Energy bounds for the spin-½ Heisenberg–Ising chain with correlated random bonds

An infinite chain has spins Sₙ of length ½ (ħ = 1). A bond of type A adds Sₙ·Sₙ₊₁ to H, and one of type B adds 0.5 SᶻₙSᶻₙ₊₁. The letters form a Markov chain: A follows A with probability 1/2, and follows B with probability 1. Bound the ground-state energy per site, e.

Bounds are rounded outwards (lower ones down, upper ones up). Gaps and percentages come from the printed numbers.

A and B have frequencies 2/3 and 1/3. Share each term equally among the windows of three spins that hold it. H is the sum of the windows' operators, so e is at least the mean of their lowest levels.

bonds | frequency | operator | lowest level
AA | 1/3 | 0.5 S₁·S₂ + 0.5 S₂·S₃ | −0.5
AB | 1/3 | 0.5 S₁·S₂ + 0.25 Sᶻ₂Sᶻ₃ | −(2 + √17)/16 ≈ −0.3827
BA | 1/3 | 0.25 Sᶻ₁Sᶻ₂ + 0.5 S₂·S₃ | −(2 + √17)/16 ≈ −0.3827

So e ≥ −0.4218.

On four spins equal shares give −0.4234. Shares may depend on the word, if they still add up along the chain. These optimized and rounded ones do better:

bonds | frequency | operator | lowest level
AAA | 1/6 | 0.3 S₁·S₂ + 0.4 S₂·S₃ + 0.3 S₃·S₄ | −(5 + 2√7)/20 ≈ −0.5146
AAB | 1/6 | 0.3 S₁·S₂ + 0.7 S₂·S₃ + 0.25 Sᶻ₃Sᶻ₄ | −0.5764
ABA | 1/3 | 0 | 0
BAA | 1/6 | 0.25 Sᶻ₁Sᶻ₂ + 0.7 S₂·S₃ + 0.3 S₃·S₄ | −0.5764
BAB | 1/6 | 0.25 Sᶻ₁Sᶻ₂ + S₂·S₃ + 0.25 Sᶻ₃Sᶻ₄ | −(2 + √17)/8 ≈ −0.7654

So e ≥ −0.4055.

On five spins equal shares give −0.4065. These optimized and rounded ones do better:

bonds | frequency | operator | lowest level
AAAA | 1/12 | 0.18 S₁·S₂ + 0.32 S₂·S₃ + 0.32 S₃·S₄ + 0.18 S₄·S₅ | −0.4674
AAAB | 1/12 | 0.18 S₁·S₂ + 0.48 S₂·S₃ + 0.78 S₃·S₄ + 0.22 Sᶻ₄Sᶻ₅ | −0.7820
AABA | 1/6 | 0.02 S₁·S₂ + 0.02 S₂·S₃ + 0.02 Sᶻ₃Sᶻ₄ + 0.02 S₄·S₅ | −0.0359
ABAA | 1/6 | 0.02 S₁·S₂ + 0.04 Sᶻ₂Sᶻ₃ + 0.02 S₃·S₄ + 0.02 S₄·S₅ | −0.0382
ABAB | 1/6 | 0.02 S₁·S₂ + 0.14 Sᶻ₂Sᶻ₃ + 0.48 S₃·S₄ + 0.12 Sᶻ₄Sᶻ₅ | −0.3801
BAAA | 1/12 | 0.22 Sᶻ₁Sᶻ₂ + 0.78 S₂·S₃ + 0.48 S₃·S₄ + 0.18 S₄·S₅ | −0.7820
BAAB | 1/12 | 0.22 Sᶻ₁Sᶻ₂ + 0.94 S₂·S₃ + 0.94 S₃·S₄ + 0.22 Sᶻ₄Sᶻ₅ | −1.0152
BABA | 1/6 | 0.12 Sᶻ₁Sᶻ₂ + 0.48 S₂·S₃ + 0.12 Sᶻ₃Sᶻ₄ + 0.02 S₄·S₅ | −0.3793

So e ≥ −0.3928.

From above, cut the chain into blocks in symmetrized ground states, so that cut bonds average to zero. For example, open blocks have ground energies −0.750 for A, −0.125 for B, −1.616 for AAA, −1.090 for AAB, −1.508 for ABA and −0.809 for BAB. Cuts chosen from left to right, each after seeing the bonds of the longest allowed block and the next bond, give e ≤ −0.333 for blocks of up to 2 spins, −0.367 for 4, −0.376 for 6, −0.3787 for 8 and −0.3796 for 10.

In the optimized lower bounds below, each window may pass to the next any operator on their common spins, which can beat the shares printed above. A gap is the distance to −0.3796, as a fraction of |e| ≈ 0.3796.

spins | words | equal shares | gap | optimized | gap | time
3 | 3 | −0.4218 | 11% | −0.4218 | 11% | 0.09 s
4 | 5 | −0.4234 | 12% | −0.405 | 6.7% | 0.2 s
5 | 8 | −0.4065 | 7.1% | −0.392 | 3.3% | 0.7 s
6 | 13 | −0.405 | 6.7% | −0.3879 | 2.2% | 3 s

Hence −0.3879 ≤ e ≤ −0.3796. The lower bound comes from the optimized windows of six spins in this table, by a separate certificate that is not printed. As an uncertified estimate, a matrix-product state on a typical sample of 1500 bonds has −0.382 per site, which suggests that roughly 29% of this gap is the upper bound's.